Casimir bounds for Mn₁₂ as a 12-site fragment of the triangular lattice

All 12 sites are Mn³⁺ (s = 2). H = Σ J Sᵢ·Sⱼ over 17 bonds (model values, cm⁻¹):
J = 10 on 1–3, 1–4, 2–5, 3–4, 3–6, 3–7, 4–5, 4–7, 6–7, 6–9, 6–10, 7–10, 8–9, 8–11, 9–10, 9–12, 10–12
Bound E₀, the lowest of its 2.4×10⁸ energies, by splitting H into solvable pieces.

Bounds are rounded outwards (lower ones down, upper ones up). Gaps, the slack and its shares come from the printed numbers.

If H is a sum of pieces, E₀ is at least the sum of their lowest eigenvalues. S(A) sums the spins on the sites A, so S(A)² = Σ s(s+1) + 2Σ Sᵢ·Sⱼ. Two such spins of sizes a and b, coupled to c (written a ⊗ b → c), have S(A)·S(B) = [c(c+1) − a(a+1) − b(b+1)]/2. Images are under (1 12)(2 11)(3 10)(4 9)(5 8)(6 7).

Minimizing each bond, E₀ ≥ −17×10×2×(2 + 1) = −1020. That would need S₃·S(1,4,6,7) = −4×6 = −24, below its minimum −18.

A star is a site with some of its neighbours. A linear program shares the couplings among stars:
  5 S₃·S(1,4,6,7) ≥ −5×2×(8 + 1) = −90; likewise S₁₀·S(6,7,9,12)
  5 S₆·S(3,7,9,10) ≥ −5×2×(8 + 1) = −90; likewise S₇·S(3,4,6,10)
  5 S₄·S(1,3,7) ≥ −5×2×(6 + 1) = −70; likewise S₉·S(6,10,12)
  5 S₁·S(3,4) ≥ −5×2×(4 + 1) = −50; likewise S₁₂·S(9,10)
  10 S₅·S(2,4) ≥ −10×2×(4 + 1) = −100; likewise S₈·S(9,11)
Pairs in several pieces get their full J: 2×5 = 10 on 1–3, 1–4, 3–4, 3–6, 3–7, 4–7, 6–7 (and pairs equivalent by symmetry). So E₀ ≥ −2×90 − 2×90 − 2×70 − 2×50 − 2×100 = −800. No weights do better: ⟨Sᵢ·Sⱼ⟩ = −4 on 1–3, 3–4, 3–7, 4–5, 4–7, 6–7, 6–9, 6–10, 8–9, 9–10, 10–12; −6 on 1–4, 2–5, 3–6, 7–10, 8–11, 9–12 obeys all such inequalities at this energy. But it makes S(1,3,4)² = 18 + 2×(−2×4 − 6) = −10, below its minimum 0.

Adding triangles:
  5 S₆·S(3,9,10) ≥ −5×2×(6 + 1) = −70; likewise S₇·S(3,4,10)
  5 S(1,3,4)² ≥ 0; likewise S(9,10,12)²
  2.5 S(3,6,7)² ≥ 0; likewise S(6,7,10)²
  10 S₅·S(2,4) ≥ −10×2×(4 + 1) = −100; likewise S₈·S(9,11)
  5 S₄·S₇ ≥ −5×2×(2 + 1) = −30; likewise S₆·S₉
Pairs in several pieces get their full J: 2×5 = 10 on 3–6, 3–7, 4–7, 6–7 (and pairs equivalent by symmetry). Subtract the squares' s(s+1) terms, 45×6 = 270. So E₀ ≥ −2×70 − 2×100 − 2×30 − 270 = −670. Bicliques such as S(1,7)·S(3,4) gain nothing.

S(A)², S(B)² and S(A)·S(B) commute, so mixed pieces are solvable too, bonded or not:
  −S₃·S(4,7,9,10) + 0.5 S(4,7,9,10)² is least at 2 ⊗ 2 → 4: −4 + 0.5×6 = −1 [2 images]
  −S(3,4)·S(6,9,10) + 2 S(6,9,10)² is least at 4 ⊗ 1 → 5: −4 + 2×2 = 0 [2 images]
  5 S₆·S(3,7,9,10) + S(3,7,9,10)² is least at 2 ⊗ 5 → 3: 5×(−12) + 30 = −30 [2 images]
  10 S₁·S(3,4) + 3 S(3,4)² is least at 2 ⊗ 3 → 1: 10×(−8) + 3×12 = −44 [2 images]
  −2 S₄·S(3,6) + 1.5 S(3,6)² is least at 2 ⊗ 1 → 3: −2×2 + 1.5×2 = −1 [2 images]
  10 S₅·S(2,4) ≥ −10×2×(4 + 1) = −100; likewise S₈·S(9,11)
Pairs in several pieces get their full J: 6 + 4 + 2 + 1 − 1 − 2 = 10 on 3–4; 5 + 3 + 2 + 1 − 1 = 10 on 3–6; 5 + 4 + 2 − 1 = 10 on 3–7; 2 + 1 − 3×1 = 0 on 3–9; 2×2 − 4×1 = 0 on 3–10; 2 + 1 − 1 − 2 = 0 on 4–6; 5 + 4 + 1 = 10 on 4–7; 2×1 − 2×1 = 0 on 4–9; 2×5 = 10 on 6–7 (and pairs equivalent by symmetry). Subtract the squares' s(s+1) terms, 42×6 = 252. So E₀ ≥ −2×1 − 2×30 − 2×44 − 2×1 − 2×100 − 252 = −604.

Any state's mean energy bounds E₀ from above. A collinear state with 2, 3, 4, 9, 10, 11 down frustrates 3–4, 6–7, 9–10 and gives −14×40 + 3×40 = −440. In a coupled state Sᵢ acts as gᵢS(A) (projection theorem), with g = 1 at first. Joining A to B adds the energy K times the product S(A)·S(B), where K = Σ J gᵢgⱼ over the bonds between them:
  Align S(1,7) to 4: g = 1/2.
  Align S(2,4) to 4: g = 1/2.
  Align S(3,10) to 4: g = 1/2.
  Align S(6,12) to 4: g = 1/2.
  Align S(9,11) to 4: g = 1/2.
  S(2,4) with S₅, 4 ⊗ 2 → 2: product (6 − 20 − 6)/2 = −10, K = 2×10×(1/2) = 10, energy −100; g scales by (20 − 10)/6 = 5/3 and −2/3.
  S(1,7) with S(2,4,5), 4 ⊗ 2 → 2: product (6 − 20 − 6)/2 = −10, K = 2×10×(1/2)×(5/6) = 25/3, energy −250/3; g scales by (20 − 10)/6 = 5/3 and −2/3.
  S(1,2,4,5,7) with S(3,10), 2 ⊗ 4 → 2: product (6 − 6 − 20)/2 = −10, K = 3×10×(1/2)×(5/6) + 10×(−5/9)×(1/2) = 175/18, energy −875/9; g scales by (6 − 10)/6 = −2/3 and 5/3.
  S(1…5,7,10) with S(6,12), 2 ⊗ 4 → 2: product (6 − 6 − 20)/2 = −10, K = 3×10×(1/2)×(5/6) + 10×(−5/9)×(1/2) = 175/18, energy −875/9; g scales by (6 − 10)/6 = −2/3 and 5/3.
  S(1…7,10,12) with S₈, 2 ⊗ 2 → 4: product (20 − 6 − 6)/2 = 4, K = 0, energy 0; g scales by 1/2 and 1/2.
  S(1…8,10,12) with S(9,11), 4 ⊗ 4 → 0: product (0 − 20 − 20)/2 = −20, K = 2×10×(5/12)×(1/2) + 2×10×(1/2)×(1/2) + 10×(−5/18)×(1/2) = 70/9, energy −1400/9.
So E₀ ≤ −100 − 250/3 − 2×875/9 − 1400/9 = −1600/3, with S = 0.

method | certified E₀ | relative gap to −548.43
17 bonds | ≥ −1020.00 | 86%
+ 70 stars | ≥ −800.00 | 46%
+ 6 triangles | ≥ −670.00 | 22%
+ 5 bicliques | ≥ −670.00 | 22%
12 pieces as above | ≥ −604.00 | 10%
best mixed pieces found on pairs, ≤ 6 connected sites, stars or bicliques (0.7 s) | ≥ −591.46 | 7.8%
SDP, ⟨O†O⟩ ≥ 0 for O linear in the spins (36 moments, <0.1 s) | ≥ −679.76 | 24%
SDP, O quadratic (1167 moments, 2 s) | ≥ −553.98 | 1.0%
collinear | ≤ −440.00 | 20%
coupled | ≤ −533.33 | 2.8%
matrix-product state (80 multiplets kept, S = 0, 2 s) | ≤ −548.43 | 0

Uncertified ⟨Sᵢ·Sⱼ⟩, averaged over images, in the matrix-product state (coupled state in brackets): −4.22 (−4.17) on 1–3, −4.21 (−4.17) on 1–4, −5.34 (−5.00) on 2–5, 2.05 (2.78) on 3–4, −4.16 (−4.17) on 3–6, −3.20 (−4.17) on 3–7, −4.43 (−5.00) on 4–5, −4.45 (−4.17) on 4–7, 1.08 (2.78) on 6–7. The last split's slack, −548.43 + 604 = 55.57, divides among its pieces by how far their means in that state (from unrounded correlations) exceed their minima:
piece | mean | minimum | share with images
−S(3,4)·S(6,9,10) + 2 S(6,9,10)² | 9.3 | 0 | 33%
10 S₁·S(3,4) + 3 S(3,4)² | −36.0 | −44 | 29%
−S₃·S(4,7,9,10) + 0.5 S(4,7,9,10)² | 2.5 | −1 | 13%
−2 S₄·S(3,6) + 1.5 S(3,6)² | 1.9 | −1 | 10%
10 S₅·S(2,4) | −97.8 | −100 | 8%
5 S₆·S(3,7,9,10) + S(3,7,9,10)² | −28.1 | −30 | 7%